Handy–Bessis bounds for the double well 0.1x¹⁰ + 2x⁸ − 2x⁴ − 2x²

A particle on the whole line has H = p² + V, with V = 0.1x¹⁰ + 2x⁸ − 2x⁴ − 2x² and ħ = 2m = 1. V has local minima of −2.06 at x ≈ ±0.930; a local maximum of 0 at x = 0. Bound the lowest level, E₀.

Bounds, including derived ones, are rounded outwards (lower ones down, upper ones up). Widths come from the printed numbers.

The lowest state has no node, so μₜ = ∫xᵗψ dx are the moments of a positive measure. For a test function h, (H − E)h = R with
  R = −h″ + (0.1x¹⁰ + 2x⁸ − 2x⁴ − 2x² − E)h.
At E = E₀, ∫Rψ dx = 0. Taking h = xᵗ for even t gives
  0.1μₜ₊₁₀ + 2μₜ₊₈ − 2μₜ₊₄ − 2μₜ₊₂ − Eμₜ − t(t − 1)μₜ₋₂ = 0
With μ₀ = 1, in terms of E, μ₂, μ₄, μ₆ and μ₈,
  μ₁₀ = 10E + 20μ₂ + 20μ₄ − 20μ₈
  μ₁₂ = 20 − 200E − 400μ₂ + 10Eμ₂ − 380μ₄ + 20μ₆ + 400μ₈
  μ₁₄ = −400 + 4000E + 8120μ₂ − 200Eμ₂ + 7600μ₄ + 10Eμ₄ − 380μ₆ − 7980μ₈
  μ₁₆ = 8000 − 79800E − 162000μ₂ + 4000Eμ₂ − 151300μ₄ − 200Eμ₄ + 7600μ₆ + 10Eμ₆ + 159220μ₈
  μ₁₈ = −159600 + 1592200E + 3232400μ₂ − 79800Eμ₂ + 3018800μ₄ + 4000Eμ₄ − 151040μ₆ − 200Eμ₆ − 3176800μ₈ + 10Eμ₈

Their Hankel matrix must be positive. For instance,
  μ₆μ₁₀ − μ₈² = 10Eμ₆ + 20μ₂μ₆ + 20μ₄μ₆ − 20μ₆μ₈ − μ₈² ≥ 0
  μ₈μ₁₂ − μ₁₀² = −100E² − 400Eμ₂ − 400Eμ₄ + 20μ₈ + 200Eμ₈ − 400μ₂² − 800μ₂μ₄ + 400μ₂μ₈ + 10Eμ₂μ₈ − 400μ₄² + 420μ₄μ₈ + 20μ₆μ₈ ≥ 0
Where that fails, some h has R > 0, which the integral above forbids at E₀. At E = 0,
  h = x⁶ − 4x⁴ − x² + 13.2
  h″ = 30x⁴ − 48x² − 2
  R = 0.1x¹⁶ + 1.6x¹⁴ − 8.1x¹² − 2.68x¹⁰ + 32.4x⁸ + 10x⁶ − 54.4x⁴ + 21.6x² + 2
R is positive, with minimum 0.19 at x ≈ ±0.882. As h > 0 too, the local energy E + R/h exceeds E, and E₀ > 0 (Barta).
At E = 2,
  h = x⁶ − 20x⁴ + 130x² − 150
  h″ = 30x⁴ − 240x² + 260
  R = 0.1x¹⁶ − 27x¹² + 243x¹⁰ − 262x⁸ − 222x⁶ + 50x⁴ + 280x² + 40
R is positive, with minimum 19 at x ≈ ±1.17. Here h changes sign at x ≈ ±1.21. Kept only where h < 0, so that hR < 0, the test function is a trial state of energy below E, so E₀ < 2.
The table has the best bounds found as more moments are used, each with an exactly checked h. Diagonalization guides the search for E. The interval's width is relative to the first excitation energy, E₁ − E₀ ≈ 2.85.

moments up to | largest parity block | E₀ | width | seconds
x¹⁰ | 3 | ≥ −2.1 | — | 0.04
x¹² | 4 | ≥ −2.1 | — | 0.04
x¹⁴ | 4 | ≥ −1.6 | — | 0.04
x¹⁶ | 5 | [0.18, 1.5] | 0.46 | 0.04
x²⁰ | 6 | [0.20, 0.57] | 0.13 | 0.05
x²⁴ | 7 | [0.478, 0.56] | 0.029 | 0.06
x²⁸ | 8 | [0.487, 0.5011] | 0.0049 | 0.08
x³² | 9 | [0.4957, 0.4980] | 8.1×10⁻⁴ | 0.1
x⁴⁰ | 11 | [0.496581, 0.496635] | 1.9×10⁻⁵ | 0.2

Any positive factor may multiply both the measure and the test function, which changes the recursion. With moments up to x²⁰, and factors scaled to the diagonalized state's size:

factor | E₀ | width
exp(−0.3x²) | [0.32, 0.58] | 0.091
exp(−0.8x²) | [0.40, 0.68] | 0.098
exp(−2x²) | [0.30, 0.60] | 0.11
exp(−0.2x⁴) | [0.459, 0.543] | 0.029
exp(−0.5x⁴) | [0.476, 0.508] | 0.011
exp(−1.3x⁴) | ≤ 0.76 | —

With the factor exp(−0.5x⁴),
  R = −h″ + 4x³h′ + (0.1x¹⁰ + 2x⁸ − 4x⁶ − 2x⁴ + 4x² − E)h
  0.1μₜ₊₁₀ + 2μₜ₊₈ − 4μₜ₊₆ − 2μₜ₊₄ + 4(t + 1)μₜ₊₂ − Eμₜ − t(t − 1)μₜ₋₂ = 0
At E = 0.46,
  h = x⁸ − 10x⁶ + 26x⁴ − 18.4x² + 79.5
  h′ = 8x⁷ − 60x⁵ + 104x³ − 36.8x
  h″ = 56x⁶ − 300x⁴ + 312x² − 36.8
  R = 0.1x¹⁸ + x¹⁶ − 21.4x¹⁴ + 88.16x¹² − 76.85x¹⁰ − 99.86x⁸ + 187.4x⁶ − 91.76x⁴ + 14.464x² + 0.23
R is positive, with minimum 0.23 at x = 0. Also h > 0, so E₀ > 0.46.
At E = 0.52,
  h = x⁶ − 2.94x⁴ + 2.32x² − 9.7
  h′ = 6x⁵ − 11.76x³ + 4.64x
  h″ = 30x⁴ − 35.28x² + 4.64
  R = 0.1x¹⁶ + 1.706x¹⁴ − 9.648x¹² + 13.43x¹⁰ + 5.2x⁸ − 25.16x⁶ + 18.7688x⁴ − 4.7264x² + 0.404
R is positive, with minimum 0.020 at x ≈ ±0.445. Here h changes sign at x ≈ ±1.78, so E₀ < 0.52.

moments up to | E₀ with this factor | width | seconds
x¹⁰ | ≥ −1.2 | — | 0.03
x¹² | [−0.2, 1.3] | 0.53 | 0.03
x¹⁴ | [0.18, 1.3] | 0.39 | 0.03
x¹⁶ | [0.18, 0.515] | 0.12 | 0.03
x²⁰ | [0.476, 0.508] | 0.011 | 0.04
x²⁴ | [0.49622, 0.4979] | 5.9×10⁻⁴ | 0.05
x²⁸ | [0.49642, 0.496640] | 7.7×10⁻⁵ | 0.06
x³² | [0.4966133, 0.496633] | 6.9×10⁻⁶ | 0.07
x⁴⁰ | [0.49661445, 0.49661461] | 5.6×10⁻⁸ | 0.1

Perturbation theory about the oscillator 16x², whose lowest state is exp(−2x²), multiplies that state by 1 + h₁ + h₂ + …, with
  h₁ = (11253825x² + 259500x⁴ − 378560x⁶ − 324480x⁸ − 12288x¹⁰)/9830400
Its partial sums, of the terms as rounded, compare with the best bounds on E₀ as follows.

order | energy term | sum | (sum − nearer bound)/(E₁ − E₀)
0 and 1 | ≈ 1.710 | 1.710 | 0.43
2 | ≈ −0.624 | 1.086 | 0.21
3 | ≈ −0.297 | 0.789 | 0.10
4 | ≈ −0.193 | 0.596 | 0.035
5 | ≈ 0.555 | 1.151 | 0.23
6 | ≈ −18.960 | −17.809 | −6.4

Let E* be the lowest level for odd states. With test functions x exp(−0.5x⁴) h,
  R = −h″ + (4x³ − 2x⁻¹)h′ + (0.1x¹⁰ + 2x⁸ − 4x⁶ − 2x⁴ + 8x² − E)h
  0.1μₜ₊₁₀ + 2μₜ₊₈ − 4μₜ₊₆ − 2μₜ₊₄ + 4(t + 2)μₜ₊₂ − Eμₜ − t(t + 1)μₜ₋₂ = 0
  μ₁₀ = 10E − 80μ₂ + 20μ₄ + 40μ₆ − 20μ₈
  μ₁₂ = 60 − 200E + 1600μ₂ + 10Eμ₂ − 560μ₄ − 780μ₆ + 440μ₈
  μ₁₄ = −1200 + 4400E − 35000μ₂ − 200Eμ₂ + 12000μ₄ + 10Eμ₄ + 16960μ₆ − 9580μ₈
At E = 3.28,
  h = x⁸ − 7x⁶ + 16.4x⁴ − 20.3x² + 37
  h′ = 8x⁷ − 42x⁵ + 65.6x³ − 40.6x
  h″ = 56x⁶ − 210x⁴ + 196.8x² − 40.6
  R = 0.1x¹⁸ + 1.3x¹⁶ − 16.36x¹⁴ + 56.77x¹² − 48.5x¹⁰ − 104.88x⁸ + 237.16x⁶ − 158.592x⁴ + 34.584x² + 0.44
R is positive, with minimum 0.17 at x ≈ ±0.777. Also h > 0, so E* > 3.28.
At E = 3.6,
  h = x⁶ − 3.3x⁴ + 5.3x² − 12
  h′ = 6x⁵ − 13.2x³ + 10.6x
  h″ = 30x⁴ − 39.6x² + 10.6
  R = 0.1x¹⁶ + 1.67x¹⁴ − 10.07x¹² + 20.6x¹⁰ − 6.6x⁸ − 45.4x⁶ + 78.68x⁴ − 49.08x² + 11.4
R is positive, with minimum 0.79 at x ≈ ±0.780. Here h changes sign at x ≈ ±1.70, so E* < 3.6.
Moments up to x⁴⁰ put E* in [3.35091715, 3.35091746], and E* − E₀ in [2.85430254, 2.85430301].